Beyond T2 with three-electron density matrices: singlet m-benzyne (C₆H₄) with C5–H3 at 1.3 Å, (8e, 8o)

The model geometry, chosen for the singlet, is planar C2v, with these bond lengths in Å: C1–C2, C2–C3 1.35; C1–C6, C3–C4 1.36; C4–C5, C5–C6 1.39; C2–H1 1.07; C4–H2, C6–H4 1.08; C5–H3 1.08. Angles: C3–C4–C5 114°, C6–C5–C4 112°, H2–C4–C5 124°. From there C5–H3 is set to 1.3 Å, the pieces moving rigidly. H is the Coulomb Hamiltonian of 8 electrons in the 8 natural orbitals of a ¹A₁ CASSCF/6-31G solution, with 16 inner orbitals (9 a₁, 1 a₂, 1 b₁, 5 b₂) kept full. This finite model is defined by its integrals in double precision, and its lower bounds say nothing about the continuum.

Orbitals (C2v labels; main atomic weights):
1 (a₁): σ(C4–C5, C5–C6); C4/C6 2p 40%, C5 2s 39%
2 (b₂): σ(C4–C5, C5–C6); C5 2p 47%, C4/C6 2p 39%
3 (b₁): π(C4–C5, C5–C6); C5 2p 46%, C4/C6 2p 46%
4 (a₁): σ(C5–H3); H3 1s 46%, C5 2p 42%
5 (a₁): σ*(C5–H3); H3 1s 52%, C5 2p 27%
6 (b₁): π*(C4–C5, C5–C6); C5 2p 51%, C4/C6 2p 35%
7 (b₂): σ*(C4–C5, C5–C6); C5 2p 44%, C4/C6 2p 25%
8 (a₁): σ*(C4–C5, C5–C6); C5 2s 29%, C4/C6 2p 27%, C4/C6 2s 20%

The determinant Φ with occupations |22220000⟩ lies at −229.2292 hartree. E is H's lowest singlet eigenvalue, in millihartree (mEh) from there, and −E will be called the correlation energy. How much of the gap that the two-electron conditions leave do the four three-electron conditions close, and which of them matter?

Energy bounds are rounded outwards (lower ones down, upper ones up). The gaps and percentages that follow come from the printed numbers, except the last sentence's shares, which are rounded to add up to 100%.

⟨H⟩ is linear in the one- and two-electron density matrices (the moments), so its minimum under conditions that every state obeys is a lower bound, here certified in interval arithmetic. The minimizing moments are called the optimum. With annihilators a, occupations n = a†a and their total N, ⟨B†B⟩ ≥ 0 for any linear combination B of monomials aa (D), a†a† (Q) or a†a (G). For aaa (T1) or a†aa (T2), the three-electron terms cancel in ⟨B†B + BB†⟩ ≥ 0. The moments are spin-invariant, and obey the sum rules ⟨X(N − 8)⟩ = ⟨XS_z⟩ = 0 for X = 1 or a†a.

Full CI (492 ¹A₁ functions) gives a state Ψ with the leading weights |22220000⟩ 0.948, |22202000⟩ 0.014, |22020200⟩ 0.0095, |21120110⟩ 0.0058, |12120101⟩ 0.0043, |22111100⟩ 0.0031. Ψ proves E ≤ −92.7643 and is numerically exact, so a lower bound's gap to that is its own slack. With two-electron moments alone:
conditions | E ≥ | gap | gap over −E | seconds
DQG | −107.21 | 14.4457 | 16% | 0.3
DQG+T1 | −96.46 | 3.6957 | 4.0% | 0.4
DQG+T1+T2 | −93.127 | 0.3627 | 0.39% | 3.6

T1 and T2 each ask only that a sum of two squares be positive. With three-electron moments as further unknowns, each square can be held positive alone: ⟨B†B⟩ ≥ 0 for B of type aaa (D3) and a†a†a† (Q3), which add up to T1, and a†aa (E3) and a†a†a (F3), which add up to T2. The sum rules, now also with X = a†a†aa, tie the 56 electron triples to the 28 pairs. The unknowns grow from 352 to 4,488, and the new conditions are matrices of these sizes, by spatial symmetry.
operators | a₁ | a₂ | b₁ | b₂
D3, Q3, spin 1/2 | 52 | 32 | 42 | 42
D3, Q3, spin 3/2 | 12 | 16 | 14 | 14
E3, F3, spin 1/2 | 160 | 96 | 128 | 128
E3, F3, spin 3/2 | 64 | 48 | 56 | 56

Each line below adds some of them to DQG+T1+T2. An eigenvalue is the least value of a condition's mean square over B with coefficients of norm 1, and the last column has those below −10⁻⁵ of the conditions left out, at the optimum found. That optimum is uncertified. Its three-electron moments do not enter ⟨H⟩ and need not be unique, so one violated inequality can sometimes be mended at no cost, even where the whole condition cannot.
added | E ≥ | gap over −E | share of the DQG+T1+T2 gap closed | seconds | eigenvalues
D3 and Q3 | −93.127 | 0.39% | 0% | 92 | E3 −0.0022, F3 −0.0023
E3 | −92.8801 | 0.12% | 68% | 106 | Q3 −0.00049, F3 −0.00075
F3 | −92.8759 | 0.12% | 69% | 105 | D3 −0.00050, E3 −0.00075
E3 and F3 | −92.8014 | 0.040% | 90% | 109 | –
all four | −92.8006 | 0.039% | 90% | 94 | –

With D3 and Q3, the optimum violates F3, for example on orbitals 3 [π(C4–C5, C5–C6)], 4 [σ(C5–H3)] and 5 [σ*(C5–H3)]. Take B₁ = a†₃↑a†₅↑a₄↓ and B₂ = a†₃↑a†₄↑a₅↓.
rounded mean of | Ψ | optimum
B₁†B₁ = (1−n₃↑)n₄↓(1−n₅↑) = n₄↓ − n₃↑n₄↓ − n₄↓n₅↑ + n₃↑n₄↓n₅↑ | 0.01542 | 0.01581
B₂†B₂ = (1−n₃↑)(1−n₄↑)n₅↓ | 0.00032 | 0.00013
B₁†B₂ = −(1−n₃↑)a†₄↑a†₄↓a₅↓a₅↑ | 0.00213 | 0.00169
In the last column the cross term's size exceeds the Cauchy–Schwarz limit √(0.01581×0.00013) = 0.00143. For B = B₁ − 7B₂, ⟨B†B⟩ = 0.01581 + 49×0.00013 − 14×0.00169 = −0.00148, against 0.00128 in Ψ. T2 lets this pass, because the optimum's ⟨BB†⟩ is about 45, which makes up for it. Imposing this 2×2 block alone gains next to nothing.

With E3, the optimum violates F3, for example on orbitals 1, 2 [σ(C4–C5, C5–C6)] and 7 [σ*(C4–C5, C5–C6)]. Take B₁ = a†₁↑a†₇↑a₇↓ and B₂ = a†₁↑a†₂↑a₂↓.
rounded mean of | Ψ | optimum
B₁†B₁ = (1−n₁↑)(1−n₇↑)n₇↓ = n₇↓ − n₁↑n₇↓ − n₇↑n₇↓ + n₁↑n₇↑n₇↓ | 0.00127 | 0.00127
B₂†B₂ = (1−n₁↑)(1−n₂↑)n₂↓ | 0.00017 | −0.00003
B₁†B₂ = (1−n₁↑)a†₂↑a†₇↓a₇↑a₂↓ | −0.00043 | −0.00043
The last column's −0.00003 for B₂ is already impossible, and the cross term makes it worse. For B = B₁ + 2B₂, ⟨B†B⟩ = 0.00127 − 4×0.00003 − 4×0.00043 = −0.00057, against 0.00023 in Ψ. T2 lets this pass, because the optimum's ⟨BB†⟩ is about 0.0078, which makes up for it. Imposing this 2×2 block alone gives E ≥ −92.8794, closing 0.6% of the gap of that rung.

With F3, the optimum violates E3, for example on orbitals 1, 2 [σ(C4–C5, C5–C6)], 5 [σ*(C5–H3)] and 7, 8 [σ*(C4–C5, C5–C6)]. Take B₁ = a†₂↓a₅↑a₁↑, B₂ = a†₇↓a₈↑a₅↑ and B₃ = a†₅↓a₈↑a₇↑.
rounded mean of | Ψ | optimum
B₁†B₁ = n₁↑(1−n₂↓)n₅↑ = n₁↑n₅↑ − n₁↑n₂↓n₅↑ | 0.00076 | 0.00076
B₂†B₂ = n₅↑(1−n₇↓)n₈↑ | 0.00024 | 0.00025
B₃†B₃ = (1−n₅↓)n₇↑n₈↑ | 0.00019 | 0.00024
B₁†B₂ = −n₅↑a†₁↑a†₇↓a₈↑a₂↓ | 0.00033 | 0.00034
B₁†B₃ = a†₁↑a†₅↑a₂↓a†₅↓a₈↑a₇↑ = −a†₁↑a†₅↑a†₅↓a₈↑a₇↑a₂↓ | 0.00007 | 0.00008
B₂†B₃ = −n₈↑a†₅↑a†₅↓a₇↓a₇↑ | −0.00001 | −0.00027
For B = B₁ − 2B₂ − 2B₃, the last column gives ⟨B†B⟩ = 0.00076 + 4×0.00025 + 4×0.00024 − 4×0.00034 − 4×0.00008 − 8×0.00027 = −0.00112, against 0.00080 in Ψ. T2 lets this pass, because the optimum's ⟨BB†⟩ is about 0.075, which makes up for it. Imposing this 3×3 block alone gains next to nothing.

The optima can be compared with Ψ. In this selection, n with no arrow counts both spins, and S is an orbital's spin.
rounded mean of | Ψ | all four | DQG+T1+T2 | DQG
n₁ | 1.984 | 1.984 | 1.984 | 1.979
n₂ | 1.981 | 1.981 | 1.981 | 1.978
n₃ | 1.964 | 1.964 | 1.964 | 1.957
n₄ | 1.963 | 1.963 | 1.963 | 1.960
n₅ | 0.037 | 0.037 | 0.038 | 0.040
n₆ | 0.037 | 0.037 | 0.037 | 0.044
n₇ | 0.018 | 0.018 | 0.018 | 0.022
n₈ | 0.016 | 0.016 | 0.016 | 0.021
a†₅↑a†₅↓a₄↓a₄↑ | −0.121 | −0.121 | −0.121 | −0.130
a†₆↑a†₆↓a₃↓a₃↑ | −0.099 | −0.099 | −0.099 | −0.110
a†₇↑a†₇↓a₂↓a₂↑ | −0.050 | −0.050 | −0.050 | −0.052
S₃·S₆ | −0.008 | −0.008 | −0.008 | −0.006
S₂·S₇ | −0.006 | −0.006 | −0.006 | −0.006

So −92.8006 ≤ E ≤ −92.7643. The three-electron conditions divide the gap by about 0.3627/0.0363 = 10, for 26 times the run time. What is left is the sum of the certificate's squares in Ψ. In the one found, before rounding, F3 holds 49%, E3 holds 47%, Q3 holds 3% and the others 1%.